Young-diagram inequalities for an SU(3) strip with two sites, three triangles and one square per cell

For each n ∈ ℤ, the sites aₙ and bₙ have three states (colours), P swaps two sites, and

H = Σₙ [4 [P(aₙ, bₙ) + P(bₙ, aₙ₊₁) + P(aₙ, aₙ₊₁)] + 3 [P(aₙ, aₙ₊₂) + P(bₙ, bₙ₊₁)]].

Bound the ground-state energy per cell, e, in exact rationals.

Bounds and percentage ranges are rounded outwards (lower ends down, upper ends up), but values after ≈ are rounded to the nearest. The gap and percentages come from the printed bounds.

Averaged over n, let x = ⟨P(aₙ, bₙ) + P(bₙ, aₙ₊₁)⟩/2, y = ⟨P(aₙ, aₙ₊₁)⟩, z = ⟨P(aₙ, aₙ₊₂)⟩ and u = ⟨P(bₙ, bₙ₊₁)⟩, so that e = 8x + 4y + 3z + 3u. A block here is two groups of sites, with one coupling inside each and one between them. The sum P(A) of all swaps in a group equals Σ(column − row) over the boxes of its Young diagram, which has at most three rows and is written by row lengths. The swaps across are P(A; B) = P(A ∪ B) − P(A) − P(B), and α⊗β → γ gives the diagrams of A, B and A ∪ B. A block's lowest level, averaged over its images under the lattice's symmetries, is a linear inequality on the means, and a linear program combines these.

Single bonds give x ≥ −1, y ≥ −1, z ≥ −1 and u ≥ −1, so e ≥ −8 − 4 − 3 − 3 = −18. Such blocks of three gain nothing in x, y, z and u alone.

Blocks of four sites:
- P(a₁, a₂; b₁, a₃) is least for [11]⊗[2] → [211], at −2 + 1 − 1 = −2, tied with [2]⊗[11] → [211] and [2]⊗[2] → [22], so 2x + y + z ≥ −2 (the last optimum had −4).
- P(a₁, b₂; b₁, a₂) is least for [11]⊗[2] → [211], at −2 + 1 − 1 = −2, tied with [2]⊗[11] → [211] and [2]⊗[2] → [22], so 2x + y + u ≥ −2 (was −4).
- P(a₁, b₂; b₁, a₃) is least for [11]⊗[2] → [211], at −2 + 1 − 1 = −2, tied with [2]⊗[11] → [211] and [2]⊗[2] → [22], so 2x + z + u ≥ −2 (was −4).
- P(a₁, a₄; a₂, a₃) is least for [11]⊗[2] → [211], at −2 + 1 − 1 = −2, tied with [2]⊗[11] → [211] and [2]⊗[2] → [22], so y + z ≥ −1 (was −2).
Then e = (2x + y + z) + 2(2x + y + u) + (2x + z + u) + (y + z) ≥ −2 − 4 − 2 − 1 = −9. An optimal point is x = −1/2, y = −1/2, z = −1/2, u = −1/2.

Blocks of five sites:
- 2P(a₁, b₂, a₄; a₂, a₃) + P(a₂, a₃) is least for [21]⊗[2] → [221], at 2(−2 − 0 − 1) + 1 = −5, tied with [3]⊗[11] → [311], so 4x + 5y + 4z ≥ −5 (was −13/2).
Then e = (1/5)(2x + y + z) + (2/5)(4x + 5y + 4z) + (9/5)(2x + y + u) + (6/5)(2x + z + u) ≥ −2/5 − 2 − 18/5 − 12/5 = −42/5 = −8.4. An optimal point is x = −4/5, y = −1/5, z = −1/5, u = −1/5.

Blocks of up to six sites:
- 2P(a₁, a₂; b₁) − P(a₁, a₂) is least for [11]⊗[1] → [111], at 2(−3 + 1) − (−1) = −3, tied with [2]⊗[1] → [21], so 4x − y ≥ −3.
- P(a₁, b₁, b₂, a₃, a₄; a₂) is least for [32]⊗[1] → [321], at 0 − 2 = −2, tied with [41]⊗[1] → [411], so 2x + 2y + z ≥ −2 (was −11/5).
- P(a₁, a₂, b₂, b₃, a₅; a₃) is least for [32]⊗[1] → [321], at 0 − 2 = −2, tied with [41]⊗[1] → [411], so 2x + y + 2z ≥ −2 (was −11/5).
- P(b₁, a₂, a₃, b₃; b₂) is least for [22]⊗[1] → [221], at −2 − 0 = −2, tied with [31]⊗[1] → [311], so x + u ≥ −1.
Then e = (1/14)(4x − y) + (12/7)(2x + 2y + z) + (9/14)(2x + y + 2z) + 3(x + u) ≥ −3/14 − 24/7 − 9/7 − 3 = −111/14 ≈ −7.9286. An optimal point is x = −11/14, y = −1/7, z = −1/7, u = −3/14.

Bring in the uncoupled p = ⟨P(aₙ, bₙ₊₁) + P(bₙ, aₙ₊₂)⟩/2, q = ⟨P(aₙ, bₙ₊₂) + P(bₙ, aₙ₊₃)⟩/2 and r = ⟨P(aₙ, aₙ₊₃)⟩, which must cancel in the end:
- 4P(a₁, b₁, b₂, a₃, a₄; a₂) + P(a₁, b₁, b₂, a₃, a₄) is least for [221]⊗[1] → [222], at 4(−3 + 2) + (−2) = −6, tied with [32]⊗[1] → [321], so 10x + 9y + 5z + u + 3p + q + r ≥ −6.
- 3P(a₁, b₂, a₄; a₂, a₃) − P(a₁, b₂, a₄) is least for [21]⊗[2] → [221], at 3(−2 − 0 − 1) − 0 = −9, tied with [3]⊗[11] → [311] and [3]⊗[2] → [32], so 6x + 6y + 6z − 2p − r ≥ −9.
- 3P(a₁, b₂, b₃; a₃) − P(a₁, b₂, b₃) is least for [21]⊗[1] → [211], at 3(−2 − 0) − 0 = −6, tied with [3]⊗[1] → [31], so 6x + 3z − u − p − q ≥ −6.
- −3P(a₁, b₁, b₂; a₄) + P(a₁, b₁, b₂) is least for [111]⊗[1] → [211], at −3(−2 + 3) + (−3) = −6, tied with [21]⊗[1] → [31] and [3]⊗[1] → [4], so x + u − 2p − 3q − 3r ≥ −6.
- −2P(a₁, a₄; b₂) + P(a₁, a₄) is least for [11]⊗[1] → [21], at −2(0 + 1) + (−1) = −3, tied with [2]⊗[1] → [3], so −4p + r ≥ −3.
Then e = (1/12)(4x − y) + (1/3)(10x + 9y + 5z + u + 3p + q + r) + (13/72)(6x + 6y + 6z − 2p − r) + (1/12)(6x + 3z − u − p − q) + (8/3)(x + u) + (1/12)(x + u − 2p − 3q − 3r) + (7/72)(−4p + r) ≥ −1/4 − 2 − 13/8 − 1/2 − 8/3 − 1/2 − 7/24 = −47/6 ≈ −7.8333. An optimal point is x = −113/144, y = −5/36, z = −17/144, u = −31/144, p = 23/24, q = 7/36, r = 5/6.

All two-group blocks of up to six among nine consecutive sites (ordered a₁, b₁, a₂, …), with 12 unknowns, give e ≥ −556/71 ≈ −7.8310 from 9 inequalities, a separate certificate that is not printed. The uncoupled p, q and r were picked with hindsight, by trying subsets of the means in this program's certificate.

From above, take products of antisymmetrized blocks. A swap is −1 inside one, and between blocks its mean is the chance of equal colours. Periods of 1, 2, 3 and 4 cells were searched.
- Single sites, repeated every three cells: give colour 1 to a₁, b₂, colour 2 to b₁, a₃ and colour 3 to a₂, b₃. Then x = 0, y = 0, z = 0 and u = 0, so e ≤ 0.
- Pairs, repeated every three cells: antisymmetrize b₁a₂ in colours {1, 2} and a₃b₃ in colours {1, 2}; give colour 3 to a₁, b₂. Then x = (4×0 − 2×1)/6 = −1/3, y = (2×0 + 1/2)/3 = 1/6, z = (2×0 + 1/2)/3 = 1/6 and u = (2×0 + 1/2)/3 = 1/6, so e ≤ −1.
- Up to three sites, repeated every three cells: antisymmetrize a₁b₁a₂ in a singlet and b₂a₃b₃ in a singlet. Then x = (−4×1 + 2×1/3)/6 = −5/9, y = (−1 + 2×1/3)/3 = −1/9, z = 1/3 and u = (2×1/3 − 1)/3 = −1/9, so e ≤ −38/9 ≈ −4.2222.

Numerically, weighted clusters of 9 sites certify e ≥ −6.717 (3 s), and a matrix-product state of bond dimension 32 certifies e ≤ −5.814 (4 s). The gap between the rational bounds −556/71 (from all two-group blocks) and −38/9 is 3.61, about 31% of the best upper bound's depth below the infinite-temperature energy of 6. By the numerical bounds, the rational lower bound's own error is 30 to 56% of that gap.

The matrix-product state has x = −0.5255, y = −0.1375, z = −0.0462, u = −0.3072, p = 0.7797, q = 0.2113 and r = 0.5490 (uncertified). Its excess over −47/6, which includes its own error, is the sum of each inequality's slack times its multiplier:

inequality | slack | multiplier | product
4x − y ≥ −3 | 1.0355 | 1/12 | 0.0863
10x + 9y + 5z + u + 3p + q + r ≥ −6 | 2.0687 | 1/3 | 0.6896
6x + 6y + 6z − 2p − r ≥ −9 | 2.6364 | 13/72 | 0.4760
6x + 3z − u − p − q ≥ −6 | 2.0246 | 1/12 | 0.1687
x + u ≥ −1 | 0.1673 | 8/3 | 0.4461
x + u − 2p − 3q − 3r ≥ −6 | 1.3270 | 1/12 | 0.1106
−4p + r ≥ −3 | 0.4302 | 7/72 | 0.0418

These products, from the rounded means, add up to 2.0191.

With coupling J on the z and u bonds, e = 8x + 4y + Jz + Ju. Keep to coupled pairs. Other blocks then matter too:
- P(a₁, b₁, b₂, a₃; a₂) is least for [22]⊗[1] → [221], at −2 − 0 = −2, tied with [31]⊗[1] → [311], so x + y ≥ −1.
- 2P(b₁, b₂; a₂) − P(b₁, b₂) is least for [11]⊗[1] → [111], at 2(−3 + 1) − (−1) = −3, tied with [2]⊗[1] → [21], so 4x − u ≥ −3.
- P(a₁, a₂, b₂, a₄, a₅; a₃) is least for [32]⊗[1] → [321], at 0 − 2 = −2, tied with [41]⊗[1] → [411], so x + 2y + 2z ≥ −2.

J | optimal x, y, z, u | e ≥
0 to 24/11 | −4/5, −1/5, 0, −1/5 | −36/5 − (1/5)J
24/11 to 16/5 | −11/14, −1/7, −1/7, −3/14 | −48/7 − (5/14)J
16/5 to 4 | −1/2, −1/3, −1/3, −1/2 | −16/3 − (5/6)J
4 to 24/5 | −1/3, −1/3, −1/2, −2/3 | −4 − (7/6)J
24/5 to 16 | 0, 0, −1, −1 | −2J